A particle in a floor plan of 16 rectangles

A · · · · ·
B C D E F G
H I · J · ·
K L M · · ·
N O P · · ·

The columns are 2, 1, 3, 2, 1 and 2 wide, and the rows, from the top, 4, 2, 2, 3 and 3 high. Bound the lowest eigenvalue λ of the continuum −∇² in the lettered region, with ψ = 0 on its walls. How is the kinetic energy shared between the directions?

Bounds, including the ranges in percent, are rounded outwards (lower ones down, upper ones up). Gaps and those ranges come from the printed bounds.

Enlarging the region lowers λ, so the enclosing 11×14 box gives λ ≥ π²(1/121 + 1/196) ≥ 0.1319. Rounding it into a disc of the same area 76 also lowers it (Faber–Krahn), so λ ≥ 2.4048²π/76 ≥ 0.2390. Along a wall-to-wall chord of length ℓ, the kinetic energy is at least π²/ℓ² per unit probability. Summed over the axis-parallel chords through a point, 1/ℓ² is 1/196 + 1/121 = 317/23716 in B; 1/121 + 1/100 = 221/12100 in C; 1/196 + 1/36 = 29/882 in K and N; 1/100 + 1/36 = 17/450 in L and O; 1/36 + 1/36 = 1/18 in M and P; 1/121 + 1/16 = 137/1936 in E; and no less in A, D, F, G, H, I and J. So λ ≥ 317π²/23716 ≥ 0.1319.

The inscribed 6×6 rectangle KLMNOP gives λ ≤ π²/18 ≤ 0.5484. A better trial state mixes the normalized ground states of two rectangles, each extended by zero: u₁ on KLMNOP (6×6, level 0.5484) and u₂ on BCHIKLNO (3×10, level 1.196). Where they overlap, (∫uᵢuⱼ, ∫∇uᵢ·∇uⱼ) is (0.439, 0.164) for u₁u₂. These are rounded to the safe side, and ψ = 10u₁ + u₂ has ∫ψ² ≥ 109.78 and ∫|∇ψ|² ≤ 59.316, so λ ≤ 0.5404.

Hersch's method gives each shared edge its own number p, and adds p∫ψ² over that edge to the energy on one side and −p∫ψ² on the other, which changes nothing in total. Each rectangle then separates into intervals with these Robin coefficients at their ends (∞ at walls), and λ is at least the lowest rectangle's level. The table gives each interval's two coefficients and its ground state, with rounded constants and coordinates measured within the rectangle, and adds up the exact levels, each rounded down.

rectangle | x ends: ground state | y ends: ground state | level ≥
A | (∞, ∞): sin(πx/2) | (−1.39, ∞): sinh(1.39(4−y)) | 2.467 − 1.932 = 0.535
B | (∞, 0.57): sin(1.04x) | (−0.77, 1.39): sinh(0.747(2−y) + 0.60) | 1.074 − 0.559 = 0.515
C | (−0.57, 1.39): sin(0.147(1−x) + 0.11) | (−0.12, ∞): sin(0.701(2−y)) | 0.021 + 0.490 = 0.511
D | (−1.39, 0.98): cosh(1.39(3−x) + 0.88) | (∞, ∞): sin(πy/2) | −1.933 + 2.467 = 0.534
E | (−0.98, 1.39): sinh(0.973(2−x) + 0.87) | (1.4, ∞): sin(1.21(2−y)) | −0.947 + 1.473 = 0.526
F | (−1.39, 1.4): sinh(1.39(1−x) + 2.8) | (∞, ∞): sin(πy/2) | −1.931 + 2.467 = 0.536
G | (−1.4, ∞): sinh(1.39(2−x)) | (∞, ∞): sin(πy/2) | −1.930 + 2.467 = 0.537
H | (∞, 0.25): sin(0.918x) | (−0.59, 0.77): sinh(0.573(2−y) + 0.96) | 0.843 − 0.329 = 0.514
I | (−0.25, ∞): sin(1.39(1−x)) | (−1.18, 0.12): cosh(1.20(2−y) + 0.10) | 1.941 − 1.431 = 0.510
J | (∞, ∞): sin(πx/2) | (∞, −1.4): sinh(1.39y) | 2.467 − 1.930 = 0.537
K | (∞, −0.23): sin(0.603x) | (0.06, 0.59): sin(0.383(3−y) + 0.58) | 0.363 + 0.146 = 0.509
L | (0.23, 0.1): cos(0.563x − 0.39) | (0.05, 1.18): sin(0.442(3−y) + 0.36) | 0.317 + 0.195 = 0.512
M | (−0.1, ∞): sin(0.451(3−x)) | (0.05, ∞): sin(0.554(3−y)) | 0.203 + 0.306 = 0.509
N | (∞, −0.3): sin(0.526x) | (∞, −0.06): sin(0.482y) | 0.277 + 0.232 = 0.509
O | (0.3, 0): cos(0.522(1−x)) | (∞, −0.05): sin(0.490y) | 0.272 + 0.239 = 0.511
P | (0, ∞): cos(πx/6) | (∞, −0.05): sin(0.490y) | 0.274 + 0.239 = 0.513

Hence λ ≥ 0.509, set by K, M and N. Subdividing tightens this. Each row below uses the optimal p on its grid for the lower bound, and Rayleigh–Ritz with piecewise biquadratic functions for the upper one. Graded parts grow as 1:3:5:… from both ends.

parts per side | numbers p | functions | lower | upper | gap/upper | time
1 | 19 | 39 | 0.511 | 0.527 | 3.0% | 8 ms
2 equal | 102 | 205 | 0.5165 | 0.5232 | 1.3% | 20 ms
4 equal | 460 | 921 | 0.5194 | 0.5225 | 0.59% | 50 ms
8 equal | 1944 | 3889 | 0.5208 | 0.5223 | 0.29% | 0.2 s
8 graded | 1944 | 3889 | 0.52141 | 0.52211 | 0.13% | 0.1 s
16 graded | 7984 | 15969 | 0.52187 | 0.52208 | 0.040% | 0.7 s

The certificate's 0.509 closes 95% of the gap between Faber–Krahn's 0.2390 and the upper bound 0.52208.

Let T be the ground state's kinetic energy along the x axis. Multiplying that term by t is the same as dividing lengths along the axis by √t, and the new level is at most 0.52208 + (t − 1)T.

t | lower | upper | hence
0.25 | 0.27071 | 0.27111 | T ≤ 0.336
0.64 | 0.41435 | 0.41472 | T ≤ 0.300
0.81 | 0.46598 | 0.46633 | T ≤ 0.296
1.21 | 0.58214 | 0.58247 | T ≥ 0.286
1.44 | 0.64743 | 0.64775 | T ≥ 0.284
4 | 1.3582 | 1.3586 | T ≥ 0.278

With 0.52187 ≤ λ ≤ 0.52208, T is 54% to 57% of λ along x (the best trial state has 55.6%).